CO₃²⁹⁺ as an even chain: a lower bound from the local energy, built term by term

An electron moves around these fixed nuclei, with positions (x, y, z) in bohr:
  1: charge 6 at (0, 0, −0.245)
  2: charge 8 at (0, 0, −0.105)
  3: charge 8 at (0, 0, 0.035)
  4: charge 8 at (0, 0, 0.175)
E is the ground-state energy. In atomic units, without the constant repulsion between the nuclei, H = −∇²/2 + V, where V is the sum over the nuclei of −(charge)/(distance from the nucleus). Write Δ for ∇².
A variational calculation with many Gaussians gives E ≈ −160.2 (computed). The task is to prove a lower bound without a basis set.

Terms that are alike share a coefficient, and are written as sums:
  Σ is over all the nuclei
  Σ_A is over nucleus 1
  Σ_B is over nucleus 2
  Σ_C is over nucleus 3
  Σ_D is over nucleus 4
  Σ_K is over the pair (1, 2), 0.14 apart
  Σ_L is over the pair (2, 3), 0.14 apart
  Σ_M is over the pair (3, 4), 0.14 apart
Inside a sum, a is the electron's distance from the first nucleus and b from the second. So |∇a| = 1 and Δa = 2/a, and c = ∇a·∇b is the cosine of the angle between the directions to the two nuclei. Also r² = x² + y² + z².

The local energy of φ = exp(−S) is
  W = Hφ/φ = V + ΔS/2 − |∇S|²/2.
For any state ψ, integration by parts gives ⟨ψ|H − W|ψ⟩ = ∫|∇ψ − ψ∇φ/φ|²/2 ≥ 0, so E ≥ inf W (Barta's inequality). Here S must be finite inside the region. It may have cusps, but no kink across a surface, which would add a delta function to W. W is concave in the coefficients of S, so optimizing them is a convex problem with one constraint for each configuration, and only a few constraints are active. Adding a multiple of f to S changes W at the rate Δf/2 − ∇S·∇f. It can raise the best bound by at most its coefficient times the sum of these rates, weighted by the active constraints' Lagrange multipliers. Limits are for ε → 0⁺. Where W diverges, the constraint is that its leading coefficient is not negative, and the rates are those of that coefficient. The rates use the printed coefficients. Multipliers and optimized values are only computed. The multipliers add up to 1, apart from those where W diverges, and negligible ones are left out. “Proved” means that W ≥ the bound was verified for all configurations by interval arithmetic on boxes, with 1/r as a coordinate far away, and with each pole bounded through its coefficient. Proved bounds are rounded down, and the gaps and their percentages come from the bounds and E as printed.

Start with S = α Σ_A(a) + β Σ_B(a) + γ Σ_C(a) + δ Σ_D(a), a product of orbitals on all the nuclei. W's poles at the nuclei must not be negative, so α ≥ 6, β ≥ 8, γ ≥ 8 and δ ≥ 8. But far away all the ∇a are parallel, so |∇S|² tends to at least 900, and the best bound is only −450. S needs each cusp only near its own nucleus.

Each new term comes from a scan of simple ones, with additive constants sized from the variational calculation. Every candidate in turn is added, with all the coefficients roughly optimized, and one is picked by how close its bound comes to the computed E, with a penalty for a long formula. The other candidates shown are sampled afterwards, favouring those that gain, but leaving out any that beat it or nearly tie. Pairs of the candidates shown are tried too, though some may be skipped. A pair is kept only if it looks clearly better than those tried that include the term picked and have no tiny coefficient. The search also tries dropping a term that it added earlier, or changing any additive constant in it. These tries are reported only when they are adopted.

Round 1. About 350 candidates are tried for a term ηf, including these:
  f = Σ_K(1/(a² + b²)), Δf = Σ_K(−12/(a² + b²)² + 8a²/(a² + b²)³ + 8b²/(a² + b²)³ + 16abc/(a² + b²)³).
  f = Σ_L(1/(a² + b²)), Δf = Σ_L(−12/(a² + b²)² + 8a²/(a² + b²)³ + 8b²/(a² + b²)³ + 16abc/(a² + b²)³).
  f = Σ_K((a − b)²/(a + b)²), Δf = Σ_K(4(a − b)/(a(a + b)²) − 4(a − b)/(b(a + b)²) + 4(1 − c)/(a + b)² − 4(a − b)²/(a(a + b)³) − 4(a − b)²/(b(a + b)³) + 12(1 + c)(a − b)²/(a + b)⁴).
  f = Σ_K(1/(a + b)), Δf = Σ_K(−2/(a(a + b)²) − 2/(b(a + b)²) + 4(1 + c)/(a + b)³).
  f = ln(Σ(1/(0.5 + a)²)), for which, with m for the sum, ∇m = Σ((−2/(0.5 + a)³)∇a), Δm = Σ(6/(0.5 + a)⁴ − 4/(a(0.5 + a)³)) and Δf = Δm/m − |∇m|²/m².
  f = ln(0.5 Σ_A(exp(−10a)) + Σ_B(exp(−10a)) + Σ_C(exp(−10a)) + Σ_D(exp(−10a))).
  f = Σ_B(1/(0.05 + a²)), Δf = Σ_B(8a²/(0.05 + a²)³ − 6/(0.05 + a²)²).
With all the coefficients optimized again:
  f | best η | bound
  Σ_K(1/(a² + b²)) | no gain (meaning under about 1% of what is left to gain)
  Σ_L(1/(a² + b²)) | no gain
  Σ_K((a − b)²/(a + b)²) | −0.49 | −294
  Σ_K(1/(a + b)) | −0.20 | −412
  ln(Σ(1/(0.5 + a)²)) | −5.7 | −173
  ln(0.5 Σ_A(exp(−10a)) + Σ_B(exp(−10a)) + Σ_C(exp(−10a)) + Σ_D(exp(−10a))) | −0.93 | −164
  Σ_B(1/(0.05 + a²)) | no gain
Keep ln(0.5 Σ_A(exp(−10a)) + Σ_B(exp(−10a)) + Σ_C(exp(−10a)) + Σ_D(exp(−10a))), so that S = α Σ_A(a) + β Σ_B(a) + γ Σ_C(a) + δ Σ_D(a) + η ln(0.5 Σ_A(exp(−10a)) + Σ_B(exp(−10a)) + Σ_C(exp(−10a)) + Σ_D(exp(−10a))).
With η = −0.933, δ = 1.9, γ = 1.95, β = 1.7 and α = 1.33, E ≥ −164.4 is proved, which leaves a gap of 4.2 to the computed E.
At the optimum, the active constraints are:
  (1) (0.088, 0, 0.03), 0.088 from nucleus 3: multiplier 0.764
  (2) (0, 0, −0.14), 0.035 from nucleus 2: multiplier 0.11
  (3) (0, 0, 0.26), 0.085 from nucleus 4: multiplier 0.09
  (4) (0, 0, 0.052), 0.017 from nucleus 3: multiplier 0.03
  (5) (0.05, 0, −0.14), 0.061 from nucleus 2: multiplier 0.006

Round 2. About 240 candidates are tried for a term ζf, including these:
  f = Σ_M(ln(0.01 + ab)), Δf = Σ_M(2a/(b(0.01 + ab)) + 2b/(a(0.01 + ab)) + 2c/(0.01 + ab) − a²/(0.01 + ab)² − b²/(0.01 + ab)² − 2abc/(0.01 + ab)²).
  f = Σ_M((a − b)³), Δf = Σ_M(−6a²/b + 30a + 6b²/a − 30b − 12ac + 12bc).
  f = z/(0.01 + r²)², Δf = 24r²z/(0.01 + r²)⁴ − 20z/(0.01 + r²)³.
  f = ln(Σ_A(exp(−15a)) + Σ_B(exp(−15a)) + Σ_C(exp(−15a)) + 2 Σ_D(exp(−15a))).
  f = Σ_K((a − b)⁴), Δf = Σ_K(8(a − b)³/a − 8(a − b)³/b + 24(1 − c)(a − b)²).
With all the coefficients optimized again:
  f | rates at (1), (2), (3), (4), (5) | weighted sum | best ζ | bound
  Σ_M(ln(0.01 + ab)) | −16, −56, −91, 410, −45 | −15 | −0.064 | −163.8
  Σ_M((a − b)³) | −0.23, 0.15, −0.43, −0.13, 0.080 | −0.20 | −8.9 | −163.3
  z/(0.01 + r²)² | −4600, −8800, 6900, −200000, −10000 | −9900 | −0.000035 | −163.9
  ln(Σ_A(exp(−15a)) + Σ_B(exp(−15a)) + Σ_C(exp(−15a)) + 2 Σ_D(exp(−15a))) | 44, −160, 74, −460, −25 | 8.7 | 0.19 | −163.2
  Σ_K((a − b)⁴) | 0.0059, 0.12, −0.0083, −0.033, 0.047 | 0.016 | 14 | −164.0
Keep ln(Σ_A(exp(−15a)) + Σ_B(exp(−15a)) + Σ_C(exp(−15a)) + 2 Σ_D(exp(−15a))), so that S = α Σ_A(a) + β Σ_B(a) + γ Σ_C(a) + δ Σ_D(a) + η ln(0.5 Σ_A(exp(−10a)) + Σ_B(exp(−10a)) + Σ_C(exp(−10a)) + Σ_D(exp(−10a))) + ζ ln(Σ_A(exp(−15a)) + Σ_B(exp(−15a)) + Σ_C(exp(−15a)) + 2 Σ_D(exp(−15a))).
With ζ = 0.2, η = −1.3, δ = 1.7, γ = 1.72, β = 1.32 and α = 1.29, E ≥ −163.4 is proved, which leaves a gap of 3.2.
At the optimum, the active constraints are:
  (1) (0.072, 0, 0.033), 0.072 from nucleus 3: multiplier 0.74
  (2) (0.09, 0, −0.21), 0.097 from nucleus 1: multiplier 0.16
  (3) (0, 0, 0.25), 0.075 from nucleus 4: multiplier 0.06
  (4) (0, 0, −0.12), 0.015 from nucleus 2: multiplier 0.03
  (5) (0, 0, −0.31), 0.065 from nucleus 1: multiplier 0.01

Round 3. About 220 candidates are tried for a term κf, including these:
  f = Σ_A(ln(0.03 + a)), Δf = Σ_A(2/(a(0.03 + a)) − 1/(0.03 + a)²).
  f = Σ_C(a²/(0.3 + a)), Δf = Σ_C(6/(0.3 + a) − 6a/(0.3 + a)² + 2a²/(0.3 + a)³).
  f = √(0.05 + r²), Δf = 3/√(0.05 + r²) − r²/((0.05 + r²)√(0.05 + r²)).
  f = 1/Σ(a), for which, with m for the sum, ∇m = Σ((1)∇a), Δm = Σ(2/a) and Δf = 2|∇m|²/m³ − Δm/m².
  f = ln(Σ_A(exp(−8a)) + Σ_B(exp(−8a)) + Σ_C(exp(−8a)) + 0.2 Σ_D(exp(−8a))).
  f = 1/Σ(1/(0.05 + a)), for which, with m for the sum, ∇m = Σ((−1/(0.05 + a)²)∇a), Δm = Σ(2/(0.05 + a)³ − 2/(a(0.05 + a)²)) and Δf = 2|∇m|²/m³ − Δm/m².
  f = Σ_M(1/(a² + b²)), Δf = Σ_M(−12/(a² + b²)² + 8a²/(a² + b²)³ + 8b²/(a² + b²)³ + 16abc/(a² + b²)³).
With all the coefficients optimized again:
  f | rates at (1), (2), (3), (4), (5) | weighted sum | best κ | bound
  Σ_A(ln(0.03 + a)) | −7.0, 4.2, −28, 100, −62 | −3.8 | −0.023 | −163.2
  Σ_C(a²/(0.3 + a)) | 2.9, −4.9, −6.9, −1.8, −10 | 0.79 | 3.6 | −161.9
  √(0.05 + r²) | 2.6, −4.5, −8.3, 0.093, −9.9 | 0.61 | 3.4 | −162.1
  1/Σ(a) | 6.2, 35, 43, −160, 44 | 8.4 | 0.15 | −162.1
  ln(Σ_A(exp(−8a)) + Σ_B(exp(−8a)) + Σ_C(exp(−8a)) + 0.2 Σ_D(exp(−8a))) | −3.4, 19, 74, −260, 32 | −2.5 | −0.12 | −163.1
  1/Σ(1/(0.05 + a)) | −0.30, −1.0, −2.2, 14, −1.7 | −0.11 | −0.35 | −163.2
  Σ_M(1/(a² + b²)) | 2300, 320, 3600, 930, 230 | 2000 | 0.00018 | −162.9
Keep Σ_C(a²/(0.3 + a)), so that S = α Σ_A(a) + β Σ_B(a) + γ Σ_C(a) + δ Σ_D(a) + η ln(0.5 Σ_A(exp(−10a)) + Σ_B(exp(−10a)) + Σ_C(exp(−10a)) + Σ_D(exp(−10a))) + ζ ln(Σ_A(exp(−15a)) + Σ_B(exp(−15a)) + Σ_C(exp(−15a)) + 2 Σ_D(exp(−15a))) + κ Σ_C(a²/(0.3 + a)).
With κ = 3.6, ζ = 0.16, η = −1.4, δ = 0.23, γ = 0.55, β = 0.14 and α = 1.11, E ≥ −161.99 is proved, which leaves a gap of 1.8.
At the optimum, the active constraints are:
  (1) (0.08, 0, 0.08), 0.092 from nucleus 3: multiplier 0.48
  (2) (0.061, 0, −0.102), 0.061 from nucleus 2: multiplier 0.4
  (3) (0.17, 0, −0.21), 0.17 from nucleus 1: multiplier 0.1
  (4) (0, 0, −0.41), 0.17 from nucleus 1: multiplier 0.02
  (5) (ε, 0, 0.035), on nucleus 3: εW → γ − 6.56η − 10.9ζ − 8 (to three digits), multiplier 1.7

Round 4. About 210 candidates are tried for a term νf, including these:
  f = ln(Σ(a)), for which, with m for the sum, ∇m = Σ((1)∇a), Δm = Σ(2/a) and Δf = Δm/m − |∇m|²/m².
  f = Σ_M(1/(0.01 + ab)), Δf = Σ_M(−2a/(b(0.01 + ab)²) − 2b/(a(0.01 + ab)²) − 2c/(0.01 + ab)² + 2a²/(0.01 + ab)³ + 2b²/(0.01 + ab)³ + 4abc/(0.01 + ab)³).
  f = Σ_M(1/(a + b)), Δf = Σ_M(−2/(a(a + b)²) − 2/(b(a + b)²) + 4(1 + c)/(a + b)³).
  f = Σ_K((a − b)²/(a + b)²).
  f = Σ_L(ln(0.05 + ab)), Δf = Σ_L(2a/(b(0.05 + ab)) + 2b/(a(0.05 + ab)) + 2c/(0.05 + ab) − a²/(0.05 + ab)² − b²/(0.05 + ab)² − 2abc/(0.05 + ab)²).
  f = Σ_L(a/(0.3 + b)), Δf = Σ_L(2/(a(0.3 + b)) − 2a/(b(0.3 + b)²) − 2c/(0.3 + b)² + 2a/(0.3 + b)³).
  f = Σ_M(1/(0.005 + ab)), Δf = Σ_M(−2a/(b(0.005 + ab)²) − 2b/(a(0.005 + ab)²) − 2c/(0.005 + ab)² + 2a²/(0.005 + ab)³ + 2b²/(0.005 + ab)³ + 4abc/(0.005 + ab)³).
With all the coefficients optimized again:
  f | rates at (1), (2), (3), (4), (5) | weighted sum | best ν | bound
  ln(Σ(a)) | −9.4, 8.5, −36, −39, 1.8 | −2.4 | −0.14 | −161.67
  Σ_M(1/(0.01 + ab)) | 1600, 1100, 540, 250, −1400 | −1100 | −0.00019 | −161.83
  Σ_M(1/(a + b)) | 143, 63.5, 48.5, 31.3, −51.0 | 13 | no gain
  Σ_K((a − b)²/(a + b)²) | 3.6, 35, 2.9, 10, 0 | 16 | 0.0039 | −161.89
  Σ_L(ln(0.05 + ab)) | −1.4, 17, −46, −58, 2.8 | 5.1 | 0.10 | −161.50
  Σ_L(a/(0.3 + b)) | −9.2, 13, −12, −11, −1.6 | −3.4 | −0.18 | −161.44
  Σ_M(1/(0.005 + ab)) | 4200, 1500, 590, 260, −5600 | −6800 | −0.000072 | −161.80
Keep Σ_L(a/(0.3 + b)), so that S = α Σ_A(a) + β Σ_B(a) + γ Σ_C(a) + δ Σ_D(a) + η ln(0.5 Σ_A(exp(−10a)) + Σ_B(exp(−10a)) + Σ_C(exp(−10a)) + Σ_D(exp(−10a))) + ζ ln(Σ_A(exp(−15a)) + Σ_B(exp(−15a)) + Σ_C(exp(−15a)) + 2 Σ_D(exp(−15a))) + κ Σ_C(a²/(0.3 + a)) + ν Σ_L(a/(0.3 + b)).
With ν = −0.18, κ = 3.2, ζ = 0.17, η = −1.376, δ = 0.36, γ = 0.54, β = 0.89 and α = 0.99, E ≥ −161.48 is proved, which leaves a gap of 1.3.
At the optimum, the active constraints with the largest multipliers, apart from those where W diverges, are:
  (1) (0.074, 0, 0.082), 0.088 from nucleus 3: multiplier 0.4
  (2) (0.06, 0, −0.107), 0.060 from nucleus 2: multiplier 0.29
  (3) (0.13, 0, −0.2), 0.14 from nucleus 1: multiplier 0.14
  (4) (0, 0, −0.01), 0.045 from nucleus 3: multiplier 0.09

Round 5. About 200 candidates are tried for a term τf, including these:
  f = Σ_L(ln(a² + b²)), Δf = Σ_L(12/(a² + b²) − 4a²/(a² + b²)² − 4b²/(a² + b²)² − 8abc/(a² + b²)²).
  f = ln(Σ_A(exp(−10a)) + Σ_B(exp(−10a)) + Σ_C(exp(−10a)) + 5 Σ_D(exp(−10a))).
  f = z²/√(1/200 + r²), Δf = −7z²/((1/200 + r²)√(1/200 + r²)) + 3r²z²/((1/200 + r²)²√(1/200 + r²)) + 2/√(1/200 + r²).
  f = z²/√(0.01 + r²), Δf = −7z²/((0.01 + r²)√(0.01 + r²)) + 3r²z²/((0.01 + r²)²√(0.01 + r²)) + 2/√(0.01 + r²).
With all the coefficients optimized again:
  f | best τ | bound
  Σ_L(ln(a² + b²)) | 0.0048 | −161.41
  ln(Σ_A(exp(−10a)) + Σ_B(exp(−10a)) + Σ_C(exp(−10a)) + 5 Σ_D(exp(−10a))) | −0.039 | −161.40
  z²/√(1/200 + r²) | −0.14 | −161.12
  z²/√(0.01 + r²) | −0.17 | −161.08
Keep z²/√(0.01 + r²), so that S = α Σ_A(a) + β Σ_B(a) + γ Σ_C(a) + δ Σ_D(a) + η ln(0.5 Σ_A(exp(−10a)) + Σ_B(exp(−10a)) + Σ_C(exp(−10a)) + Σ_D(exp(−10a))) + ζ ln(Σ_A(exp(−15a)) + Σ_B(exp(−15a)) + Σ_C(exp(−15a)) + 2 Σ_D(exp(−15a))) + κ Σ_C(a²/(0.3 + a)) + ν Σ_L(a/(0.3 + b)) + τz²/√(0.01 + r²).
With τ = −0.17, ν = −0.21, κ = 3.9, ζ = 0.17, η = −1.368, δ = 0.04, γ = 0.54, β = 0.96 and α = 0.81, E ≥ −161.11 is proved, which leaves a gap of 0.91.

So far, S = 0.81 Σ_A(a) + 0.96 Σ_B(a) + 0.54 Σ_C(a) + 0.04 Σ_D(a) − 1.368 ln(0.5 Σ_A(exp(−10a)) + Σ_B(exp(−10a)) + Σ_C(exp(−10a)) + Σ_D(exp(−10a))) + 0.17 ln(Σ_A(exp(−15a)) + Σ_B(exp(−15a)) + Σ_C(exp(−15a)) + 2 Σ_D(exp(−15a))) + 3.9 Σ_C(a²/(0.3 + a)) − 0.21 Σ_L(a/(0.3 + b)) − 0.17z²/√(0.01 + r²)
gives E ≥ −161.11. The gap is 0.57% of the binding energy, −E.

The search went further. Those steps are left out, as each gained little or was not proved, but they did lead to a better bound. The best one proved is E ≥ −161.02, which leaves a gap of 0.82, and comes from
  S = 0.812 Σ_A(a) + 1.07 Σ_B(a) + 0.525 Σ_C(a) + 0.05 Σ_D(a) − 1.323 ln(0.5 Σ_A(exp(−10a)) + Σ_B(exp(−10a)) + Σ_C(exp(−10a)) + Σ_D(exp(−10a))) + 0.15 ln(Σ_A(exp(−15a)) + Σ_B(exp(−15a)) + Σ_C(exp(−15a)) + 2 Σ_D(exp(−15a))) + 4 Σ_C(a²/(0.3 + a)) − 0.23 Σ_L(a/(0.3 + b)) − 0.16z²/√(0.01 + r²) − 6 Σ_M((a − b)⁴).